An organic radical with 19 nuclei, in a field

An electron spin 1/2 has H = 300 Sᶻ + Σ A S·I (model values, MHz) with 2 × ¹H (I = 1/2, A = 30), 2 × ¹⁴N (I = 1, A = 8), 1 × ¹⁹F (I = 1/2, A = −4), 6 × ²H (I = 1, A = −10), 2 × ¹H (I = 1/2, A = −15) and 6 × ¹⁹F (I = 1/2, A = −50). Bound the lowest energy E at M = Sᶻ + Σ Iᶻ = −10, 0 and 7.

Bounds are rounded outwards (lower ones down, upper ones up), and the pieces' minima and the coefficients in Hψ/ψ are rounded down. Gains and percentages come from the printed bounds.

A star of bonds has no sign problem, so by Perron–Frobenius each group's total spin K is maximal in the lowest state, K = (1, 2, 1/2, 6, 1, 3). Give each a piece A S·K + βSᶻ − μm, with m = Sᶻ + Kᶻ. These sum to H − μM if Σβ = 300 + 5μ, and then E ≥ μM + the sum of their minima. Their lower Breit–Rabi levels are −A/4 − μm − ½√(A²(K+½)² + 2Aβm + β²), or AK/2 ± β/2 − μm in the stretched states m = ±(K+½). With μ = 0, β = (222, 78, 0, 0, 0, 0) gives E ≥ −127.884 − 47.706 − 1.000 − 30.000 − 7.500 − 75.000 = −289.09 at every M.

Barta's bound is E ≥ min Hψ/ψ for any ψ > 0, with the off-diagonal elements made negative. View a group as 2K qubits with n up, and take ψ = Π zⁿ. To the diagonal energy, flip-flops add −Σ|A|z(2K − n)/2 with the electron up, and −Σ|A|n/(2z) with it down.

M = −10. The basis state Sᶻ = −1/2, Kᶻ = (1, 0, −1/2, −6, −1, −3) gives E ≤ −(300 + 30×1 + 4×1/2 + 10×6 + 15×1 + 50×3)/2 = −278.5. With μ = −4.2 the minima are:
  A = 30, β = 231.7, at m = 1/2: −7.5 + 2.1 − ½√(45² + 6951 + 231.7²) ≥ −130.561
  A = 8, β = 119.8, at m = −1/2: −2 − 2.1 − ½√(20² − 958.4 + 119.8²) ≥ −62.824
  A = −4, β = −5.55, at m = −1 (stretched): −1 + 2.775 − 4.2 ≥ −2.425
  A = −10, β = −31.59, at m = −13/2 (stretched): −30 + 15.795 − 27.3 ≥ −41.505
  A = −15, β = −9.58, at m = −3/2 (stretched): −7.5 + 4.79 − 6.3 ≥ −9.010
  A = −50, β = −25.78, at m = −5/2: 12.5 − 10.5 − ½√(175² − 6445 + 25.78²) ≥ −76.811
So E ≥ −130.561 − 62.824 − 2.425 − 41.505 − 9.010 − 76.811 + 42 = −281.136. With z = (8.4, 5.8, 0.3, 0.52, 0.62, 0.84), Hψ/ψ is at least:
  electron up, Σn = 3: −271.4 + 141n₁ + 27.2n₂ − 1.4n₃ − 2.4n₄ − 2.85n₅ − 4n₆, least at (0, 0, 0, 0, 0, 3): −283.4
  electron down, Σn = 4: −240.5 − 16.786n₁ − 4.69n₂ − 4.667n₃ − 4.616n₄ − 4.597n₅ − 4.762n₆, least at (2, 0, 0, 0, 0, 2): −283.596
So E ≥ −283.596 by Barta. Diagonalizing 141 states certifies [−279.8290, −279.8289], with ⟨Kᶻ⟩ ≈ (0.99, −0.01, −0.50, −6.00, −1.00, −2.99).

M = 0. The basis state Sᶻ = −1/2, Kᶻ = (1, 2, 1/2, 1, −1, −3) gives E ≤ −(300 + 30×1 + 8×2 − 4×1/2 − 10×1 + 15×1 + 50×3)/2 = −249.5. With μ = 4.55 the minima are:
  A = 30, β = 82, at m = 1/2: −7.5 − 2.275 − ½√(45² + 2460 + 82²) ≥ −62.712
  A = 8, β = 24, at m = 3/2: −2 − 6.825 − ½√(20² + 576 + 24²) ≥ −28.523
  A = −4, β = 9, at m = 0: 1 − ½√(4² + 9²) ≥ −3.925
  A = −10, β = 142, at m = 1/2: 2.5 − 2.275 − ½√(65² − 1420 + 142²) ≥ −75.553
  A = −15, β = 27.75, at m = −3/2 (stretched): −7.5 − 13.875 + 6.825 ≥ −14.550
  A = −50, β = 38, at m = −7/2 (stretched): −75 − 19 + 15.925 ≥ −78.075
So E ≥ −62.712 − 28.523 − 3.925 − 75.553 − 14.550 − 78.075 = −263.338. With z = (3.86, 3.86, 7.68, 3.67, 1.94, 1.17), Hψ/ψ is at least:
  electron up, Σn = 13: −377.22 + 72.9n₁ + 19.44n₂ + 13.36n₃ + 13.35n₄ + 7.05n₅ + 4.25n₆, least at (0, 0, 0, 5, 2, 6): −270.87
  electron down, Σn = 14: −240.5 − 18.887n₁ − 5.037n₂ + 1.739n₃ + 3.637n₄ + 3.634n₅ + 3.632n₆, least at (2, 4, 1, 0, 1, 6): −271.257
So E ≥ −271.257 by Barta. Diagonalizing 1246 states certifies [−255.016, −255.015], with ⟨Kᶻ⟩ ≈ (0.97, 1.98, 0.49, 0.67, −0.79, −2.85).

M = 7. The basis state Sᶻ = −1/2, Kᶻ = (1, 2, 1/2, 6, 1, −3) gives E ≤ −(300 + 30×1 + 8×2 − 4×1/2 − 10×6 − 15×1 + 50×3)/2 = −209.5. With μ = 7.3 the minima are:
  A = 30, β = 66, at m = 1/2: −7.5 − 3.65 − ½√(45² + 1980 + 66²) ≥ −56.870
  A = 8, β = 18.5, at m = 3/2: −2 − 10.95 − ½√(20² + 444 + 18.5²) ≥ −30.171
  A = −4, β = 9, at m = 0: 1 − ½√(4² + 9²) ≥ −3.925
  A = −10, β = 126, at m = 9/2: 2.5 − 32.85 − ½√(65² − 11340 + 126²) ≥ −77.151
  A = −15, β = 48, at m = 1/2: 3.75 − 3.65 − ½√(22.5² − 720 + 48²) ≥ −22.760
  A = −50, β = 69, at m = −5/2: 12.5 + 18.25 − ½√(175² + 17250 + 69²) ≥ −83.963
So E ≥ −56.870 − 30.171 − 3.925 − 77.151 − 22.760 − 83.963 + 51.1 = −223.74. With z = (3.5, 6.7, 17, 7.2, 5.1, 1.3), Hψ/ψ is at least:
  electron up, Σn = 20: −709.2 + 67.5n₁ + 30.8n₂ + 32n₃ + 31n₄ + 30.75n₅ + 7.5n₆, least at (0, 4, 0, 8, 2, 6): −231.5
  electron down, Σn = 21: −240.5 − 19.286n₁ − 4.598n₂ + 1.882n₃ + 4.305n₄ + 6.029n₅ + 5.769n₆, least at (2, 4, 1, 12, 0, 2): −232.384
So E ≥ −232.384 by Barta. Diagonalizing 546 states certifies [−213.231, −213.230], with ⟨Kᶻ⟩ ≈ (0.98, 1.99, 0.50, 5.91, 0.95, −2.85).

Each bound's distance from the upper end of E's enclosure, relative to that end's gain below the basis state. The last two bounds optimize a log ψ that is quadratic in the n's:
M | gain | pieces | Barta | quadratic, lower | quadratic, upper
−10 | 1.3289 | 98.4% | 283% | −280.13 (23%) | −279.8274 (0.11%)
0 | 5.515 | 151% | 295% | −256.72 (31%) | −254.929 (1.6%)
7 | 3.73 | 282% | 514% | −214.52 (35%) | −213.212 (0.48%)